Delsarte–Yudin and Cohn–Woo three-point bounds for 57 axes on ℝP⁸ with the Riesz repulsion 1/r⁶

N = 57 undirected axes in ℝ⁹ act as classical particles. Two at an angle θ have the distance r = sin θ. The energy E sums 1/r⁶ over all 1596 pairs, and E₀ is its minimum.

Bounds are rounded outwards (lower ones down, upper ones up). The percentages that pairs and triples leave or close come from the printed bounds.

With t = cos²θ, a pair has f(t) = 1/(1 − t)³. The zonal polynomials of ℝP⁸ are P₁ = (9t − 1)/8, P₂ = (143t² − 66t + 3)/80, P₃ = (221t³ − 195t² + 39t − 1)/64, P₄ = (969t⁴ − 1292t³ + 510t² − 60t + 1)/128, … By the addition theorem, each structure factor S_k = 1 + (2/57) Σ_pairs P_k(t) is a sum of squares. For h = Σ c_k P_k,
E = 1624.5 c₀ − 28.5 h(1) + Σ_pairs (f − h) + 28.5 Σ_(k≥1) c_k S_k,
so E₀ ≥ 1624.5 c₀ − 28.5 h(1) if h ≤ f and c₁, c₂, … ≥ 0.

Where should h touch f? The uniform moments are ⟨t^j⟩ = 1/9, 1/33, 5/429, … If S₁ to S_m vanished, a particle's 56 partners would have Σ t^j = 57⟨t^j⟩ − 1 = 16/3, 8/11, −48/143, … up to j = m. Rule m, the Gauss or Radau quadrature for these sums, puts w partners at each root t of a polynomial. As f's derivatives are nonnegative, its Hermite interpolant there is an h ≤ f. Each has c_k ≥ 0, and proves E₀ ≥ 28.5 Σ w f. The last column is the rule's own 1 + Σ w P_(m+1)(t), which no real configuration can make negative. All entries are calculated from the unrounded t and w.
m | polynomial | t (w) | f(t) | lower bound | S_(m+1)
1 | 21t − 2 | 2/21 (56) | 1.350 | 2154.9 | −0.39
2 | t(22t − 3) | 0 (16.89), 3/22 (39.11) | 1.000, 1.552 | 2211.75 | 1.5
At m = 3, 143t² + 264t − 27 has a root outside (0, 1). Rule 2 has S₄ = 0.94, S₅ = 0.87, S₆ = 1.2, S₇ = 0.88, S₈ = 1.1, and nothing negative up to k = 14, so by duality those degrees add nothing.

For an explicit h of degree 2, round the nodes to 0, 0.15, 0.15 (doubled where h is tangent). Calculated unrounded and shown to 5 decimals, f's divided differences are
order 0: 1, 1.62833, 1.62833
order 1: 4.18889, 5.74706
order 2: 10.38781
h = 1 + 4.18889t + 10.38781t(t − 0.15)
= 1 + 2.63072t + 10.38781t²
= 1.60708 + 6.60008 P₁ + 5.81136 P₂.
Here f − h = t(t − 0.15)² f⁽³⁾(ξ)/6 ≥ 0, h(1) = 14.01852 and E₀ ≥ 2211.1.

Could real particles follow rule 2? Call its shells A, B. The polynomials ℓ_a = Σ ℓ_ak P_k that are 1 on shell a and 0 on the others are 0.1852 − 6.5185 P₁, 0.8148 + 6.5185 P₁. Sums of their products would be uniform averages, so a pair in shell c, at t, would carry 57 Σ ℓ_ak ℓ_bk P_k(t)/n_k − ℓ_a(1)δ_bc − ℓ_b(1)δ_ac triangles with the other sides a and b, where n_k = 1, 44 counts harmonics. The table uses the unrounded t and ℓ.
ab on c | Gram determinant (best signs) | count
AA on A | 1 | 7.741
AB on A | 0.864 | 8.148
BB on A | 0.727 | 30.963
AA on B | 0.864 | 3.519
AB on B | 0.727 | 13.37
BB on B | 0.692 | 24.741
The counts aren't all integers.

For three distinct particles x, y, z let u = x·y, v = x·z, p = y·z − uv and q = (1 − u²)(1 − v²). The zonal polynomials of the azimuths about x become Q₀ = 1, Q₁ = p, Q₂ = (8p² − q)/7, Q₃ = (10p³ − 3pq)/7, Q₄ = (40p⁴ − 20p²q + q²)/21, Q₅ = (56p⁵ − 40p³q + 5pq²)/21, … Averaged over triples, for i, j of the parity of k, M_k[i, j] = 55⟨u^i v^j Q_k⟩ + ⟨u^(i+j) (1 − u²)^k⟩ is positive semidefinite, by the same addition theorem, and the Gram determinant requires q ≥ p². A semidefinite program adds this up to total degree D, and interval arithmetic verifies its bound (D = 20 lost precision and is left out).
D | moments | nearest shells t (w) with w > 0.06, uncertified | lower bound | seconds
8 | 14 | 0 (16.9), 0.14 (39.1) | no gain | 0.4
12 | 33 | 0 (16.9), 0.14 (39.1) | no gain | 0.7
16 | 63 | 0 (16.9), 0.14 (39.1) | no gain | 2.2

The best of 1000 numerical descents has, numerically, 25 kinds of site, with t from 3×10⁻⁶ to 0.257. Its verified energy gives 2211.75 ≤ E₀ ≤ 2218.48. Random positions average 3491, so the correlation energy (the amount that the upper bound saves) is 1273. Pairs alone leave 0.53% of the correlation energy. Triples close 0% of that at D = 8, 0% at D = 12 and 0% at D = 16, leaving 0.53%.